A donor in a parabolic wire and a parallel magnetic field

The confinement has ω_x = 0.5 and ω_y = 1, and B = 0.5 lies along z. In effective atomic units and without spin, H = ½(p + A)² + 0.125x² + ½y² − 1/r, with A = (−(1/3)y, (1/6)x, 0). Enclose E, the lowest level with even parity under (x, y) → (−x, −y) and odd parity under z → −z, in the 3D continuum.

Bounds, including intermediate ones, are rounded outwards (lower ones down, upper ones up), and each ε up to which W ≥ 0 is proved is rounded down. Gaps and percentages come from the printed numbers.

Expanded, H = H₀ − 1/r with H₀ = ½p² + (5/36)x² + (5/9)y² + (1/6)x p_y − (1/3)y p_x. Its normal modes have Ω⁴ − 1.5Ω² + 0.25 = 0, or Ω = 0.43702 and 1.1441, and motion along z is free. So its spectrum in the sector starts at E₀ ≈ 0.7906.

By the diamagnetic inequality in the half-space z > 0, 0.235(p + A)² − 1/r ≥ −0.125/0.47. The rest of H is at least 0.5618, so E ≥ 0.2958. Giving 0.235p² to the attraction puts its level n = 2 at −0.125/0.47. Then H₀ − 0.235p² has Ω⁴ − (61/72)Ω² + 0.05707 = 0, or Ω = 0.2716 and 0.8795, so it's at least 0.5755. Together, E ≥ 0.3095. From above, the trial function r e^(−λr) with nℓ, m = 2p, 0 has ⟨H⟩ = 0.5λ² − 0.5λ + (25/24)/λ², and λ = 1.3 gives E ≤ 0.8114.

To prove E ≥ ε, show that H − ε has no negative eigenvalue. For a share t of the kinetic energy, write H − ε = [t(p² + λ²)/2 − 1/r] + W. The bracket is diagonal in the Sturmians, which are Coulomb functions with the common exponent λ and ⟨1/r⟩ = 1. Its entries are tλn − 1, with n = radial nodes + ℓ + 1, so only the first few are negative. If W ≥ 0, then W ≥ WP(PWP)⁻¹PW for any projector P (Aronszajn), and with P on a few Sturmians that leaves a finite matrix. For one function φ, with w = ⟨s, Wφ⟩ on each Sturmian s, the determinant changes sign, so that one negative eigenvalue is lifted, if ⟨φ, Wφ⟩ + Σw²/(tλn − 1) < 0. Sturmians left out of a table have w = 0.

Take t = 0.27, λ = 1.5 and ε = 0.37. Then H₀ − 0.135p² has Ω⁴ − 1.125Ω² + 0.1225 = 0, or Ω = 0.349503 and 1.00142, so it's at least 0.67546. That is at least ε + tλ²/2 = 0.67375, so W ≥ 0. For the single Sturmian φ with nℓ, m = 2p, 0,
  Wφ = [2.19/r − 1.495 + (5/36)x² + (5/9)y² + (1/6)x p_y − (1/3)y p_x]φ.
The table has each operator's element between s and φ at λ = 1. By scaling, w is their sum with the weights −1.495/1.5 ≈ −0.99667, (5/36)/1.5³ ≈ 0.041152, (5/9)/1.5³ ≈ 0.16461, (1/6)/1.5 ≈ 0.11111 and (−1/3)/1.5 ≈ −0.22222, plus 2.19 for s = φ.
s (nℓ, m) | overlap | x² | y² | x p_y | y p_x | w | tλn − 1 | w²/(tλn − 1)
2p, 0 | 2 | 3 | 3 | 0 | 0 | 0.8139 | −0.19 | −3.486
3p, 0 | −1 | −9/2 | −9/2 | 0 | 0 | 0.07074 | 0.215 | 0.02328
4p, 0 | 0 | 9√10/10 | 9√10/10 | 0 | 0 | 0.5856 | 0.62 | 0.5531
4f, 2 | 0 | 2√3 | −2√3 | √3/2 | √3/2 | −0.5239 | 0.62 | 0.4427
4f, 0 | 0 | −6√10/5 | −6√10/5 | 0 | 0 | −0.7808 | 0.62 | 0.9833
4f, −2 | 0 | 2√3 | −2√3 | −√3/2 | −√3/2 | −0.3314 | 0.62 | 0.1771
5p, 0 | 0 | −3√5/10 | −3√5/10 | 0 | 0 | −0.1380 | 1.025 | 0.01858
5f, 2 | 0 | −√6/2 | √6/2 | 0 | 0 | 0.1512 | 1.025 | 0.02230
5f, 0 | 0 | 3√5/5 | 3√5/5 | 0 | 0 | 0.2761 | 1.025 | 0.07437
5f, −2 | 0 | −√6/2 | √6/2 | 0 | 0 | 0.1512 | 1.025 | 0.02230
The last column and ⟨φ, Wφ⟩ = 0.8139 add up to −0.36 < 0. That lifts the bracket's only negative entry, so E ≥ 0.37.

Now P takes all Sturmians with n ≤ N. The upper bound is Rayleigh–Ritz's in the same shells, with its own λ, and both are checked in interval arithmetic.
N | functions | λ | t | lower | upper | gap/binding | seconds, given λ
2 | 1 | 1.6 | 0.24 | 0.38 | 0.82 | 1.6 | 0.01
3 | 2 | 1.2 | 0.33 | 0.40 | 0.75 | 1.2 | 0.01
4 | 6 | 1.8 | 0.17 | 0.431 | 0.586 | 0.55 | 0.01
6 | 19 | 2 | 0.13 | 0.472 | 0.535 | 0.22 | 0.02
8 | 44 | 2 | 0.124 | 0.490 | 0.5188 | 0.10 | 0.03
11 | 110 | 2 | 0.118 | 0.5039 | 0.5134 | 0.034 | 0.08
15 | 280 | 2.5 | 0.079 | 0.5088 | 0.51078 | 0.0071 | 0.2
18 | 489 | 3 | 0.057 | 0.50996 | 0.51041 | 0.0016 | 0.8
With E₀ ≈ 0.790569, the binding energy obeys 0.28015 ≤ E₀ − E ≤ 0.28061, and relative gaps use its lower end. The earlier lower bounds fall short of the best upper one by 77% (diamagnetic inequality), 72% (shared kinetic energy) and 50% (one-function projection). For a host like GaAs (mass 0.067, permittivity 12.5) the energy unit is 11.7 meV, so this level lies about 3.28 meV below E₀ at 3.38 T.

Keeping only the lowest angular momenta, at N = 15 and the same λ, with t searched afresh:
max ℓ | its weight in ψ at N = 18 (uncertified) | lower | upper
1 | 0.7677 | 0.36 | 0.74
3 | 0.1774 | 0.444 | 0.573
5 | 0.0410 | 0.477 | 0.532
7 | 0.0102 | 0.494 | 0.5181
9 | 0.0027 | 0.5033 | 0.5133

At N = 15 and λ = 2.5, a small t leaves more Sturmians with tλn < 1, and a large t makes W ≥ 0 fail sooner:
t | 1/(tλ) | W ≥ 0 is proved up to ε = | lower
0.008 | 50.0 | 0.7624 | none found
0.02 | 20.0 | 0.7201 | none found
0.04 | 10.0 | 0.6495 | 0.495
0.079 | 5.06 | 0.5118 | 0.5088
0.15 | 2.67 | 0.2601 | 0.260

The best Ritz function's moments (uncertified), with the first trial's in brackets, are ⟨1/r⟩ ≈ 0.453 (0.650), ⟨x²⟩ ≈ 0.833 (0.888), ⟨y²⟩ ≈ 0.455 (0.888), ⟨z²⟩ ≈ 7.67 (2.66) and ⟨L_z⟩ ≈ 0.00364 (0).

Other levels, bounded the same way:
sector | level | lower | upper | level − E ≥ | ≤
even m, even in z | 1 | −0.14732 | −0.14731 | −0.65773 | −0.65727
odd m, even in z | 1 | 0.72014 | 0.72019 | 0.20973 | 0.21023
odd m, odd in z | 1 | 1.0021 | 1.0096 | 0.4916 | 0.4997

Varying B:
B | E₀ | binding at least | at most
0.175 | 0.7551 | 0.2773 | 0.2790
0.35 | 0.7701 | 0.2783 | 0.2802
0.5 | 0.7906 | 0.28015 | 0.28061
0.7 | 0.8276 | 0.2822 | 0.2845